The order of the low levels of BeLiH⁶⁺ (line with spacings R and 2R, R = 1 bohr)

Two electrons move in the continuum around fixed nuclei: Li, H and Be lie on a line in that order, with spacings R and 2R, where R = 1. In atomic units Ĥ = h₁ + h₂ + 1/r₁₂, with h = −∇²/2 − 3/r_Li − 1/r_H − 4/r_Be. Energies omit the nuclear repulsion, 3/1 + 4/2 + 12/3 = 9. The point group is C∞v, of whose rotations about the z axis only multiples of 45° are used to sort the states. Levels are numbered 1¹Σ⁺, 2¹Σ⁺, … in each sector. How much of their order can be proved?

Bounds are rounded outwards (lower ones down, upper ones up). Gaps come from the printed numbers.

The states of h below −1.52 are counted by the eigenvalues above 1 of its Birman–Schwinger kernel. Expanding that in 1950 Sturmians, with a bound on the rest, shows that eigenvalue number 28 is at most 0.982, so there are only 27: 11×σ + 5×π + 2×δ + φ. Gaussian orbitals |i⟩ approximate those, and 5×σ + 2×π more allow for correlation. Bounds on their residuals prove h ≥ Σ eᵢ|i⟩⟨i| − 1.52(1 − P), where P projects on all 36. These are the main ones used below, with their radius about the centre of charge, their mean inverse distance from each kind of centre (which shows where they sit) and their e:

orbital | √⟨r²⟩ | ⟨1/r_Li⟩ | ⟨1/r_H⟩ | ⟨1/r_Be⟩ | e
1σ | 1.43 | 0.33 | 0.50 | 4.00 | −9.511
2σ | 1.64 | 2.94 | 1.10 | 0.35 | −6.901
3σ | 1.14 | 0.84 | 1.30 | 0.70 | −4.414
1π | 1.69 | 0.42 | 0.58 | 0.89 | −3.527
4σ | 1.5 | 0.76 | 1.02 | 0.88 | −3.250
2π | 1.9 | 0.77 | 0.72 | 0.53 | −3.114

Without repulsion a configuration has its bare energy, the sum of its e. A state with an electron outside P is only known to lie above −9.511 − 1.52 = −11.031, a ceiling on every bound from these orbitals. Bazley's projection restores part of the repulsion: by Cauchy–Schwarz, 1/r₁₂ is at least the operator that is (Q r₁₂ Q)⁻¹ on a set Q of configurations and 0 elsewhere, so that replacement lowers every level. Here Q holds all 1296 products, and the true Ĥ in the same space gives upper bounds (30 s). Each gap is relative to the level's distance below the one-electron ion at −9.503.

level | leading configuration (uncertified) | its bare energy | lower | upper | gap
1¹Σ⁺ | (1σ)² 98% | −9.511 − 9.511 = −19.022 | −16.901 | −16.650 | 3.5%
2¹Σ⁺ | 1σ 2σ over 99% | −9.511 − 6.901 = −16.412 | −16.067 | −16.048 | 0.29%
1³Σ⁺ | 1σ 2σ over 99% | −9.511 − 6.901 = −16.412 | −16.067 | −16.048 | 0.29%
2³Σ⁺ | 1σ 3σ 97% | −9.511 − 4.414 = −13.925 | −13.332 | −13.316 | 0.42%
3¹Σ⁺ | 1σ 3σ 95% | −9.511 − 4.414 = −13.925 | −13.306 | −13.282 | 0.64%
1³Π | 1σ 1π 62% | −9.511 − 3.527 = −13.038 | −12.418 | −12.401 | 0.59%
1¹Π | 1σ 1π 55% | −9.511 − 3.527 = −13.038 | −12.409 | −12.389 | 0.69%
4¹Σ⁺ | (2σ)² 95% | −6.901 − 6.901 = −13.802 | −12.239 | −12.097 | 5.5%
3³Σ⁺ | 1σ 4σ 74% | −9.511 − 3.250 = −12.761 | −12.114 | −12.091 | 0.89%
5¹Σ⁺ | 1σ 4σ 48% | −9.511 − 3.250 = −12.761 | −12.060 | −12.024 | 1.4%
2³Π | 1σ 2π 59% | −9.511 − 3.114 = −12.625 | −12.040 | −12.008 | 1.3%
2¹Π | 1σ 2π 50% | −9.511 − 3.114 = −12.625 | −11.994 | −11.940 | 2.2%

The same calculation puts every other level at −11.884 or above, so exactly 5·1 + 2·2 + 3·3 + 2·6 = 30 states lie lower, counting each level's spin and spatial degeneracy. The proved order is 1¹Σ⁺ < {2¹Σ⁺, 1³Σ⁺} < 2³Σ⁺ < 3¹Σ⁺ < {1³Π, 1¹Π} < {4¹Σ⁺, 3³Σ⁺} < {5¹Σ⁺, 2³Π} < 2¹Π, with overlapping enclosures in braces. Repulsion puts 1¹Π below 4¹Σ⁺, although 1σ 1π starts 0.764 above (2σ)².

Separate Temple–Lehmann bounds with correlated Gaussians narrow 1¹Σ⁺ to [−16.665811, −16.665683], 1³Σ⁺ to [−16.0486469, −16.0486301] and 1³Π to [−12.40593, −12.40302].

Where one configuration makes up at least half of both a triplet and a singlet of the same symmetry, the best of these enclosures test Hund's rule. The means are those of the pure configuration in each spin:

configuration | levels | ⟨r₁₂⟩ | ⟨1/r₁₂⟩ | singlet − triplet | lower level
1σ 2σ | 1³Σ⁺, 2¹Σ⁺ | 2.96, 2.96 | 0.347, 0.347 | [−0.0183699, 0.0006469] | undecided
1σ 3σ | 2³Σ⁺, 3¹Σ⁺ | 1.85, 1.83 | 0.640, 0.704 | [0.010, 0.050] | triplet
1σ 1π | 1³Π, 1¹Π | 1.55, 1.50 | 0.815, 0.922 | [−0.00598, 0.01693] | undecided
1σ 2π | 2³Π, 2¹Π | 2.57, 2.55 | 0.499, 0.539 | [0.014, 0.100] | triplet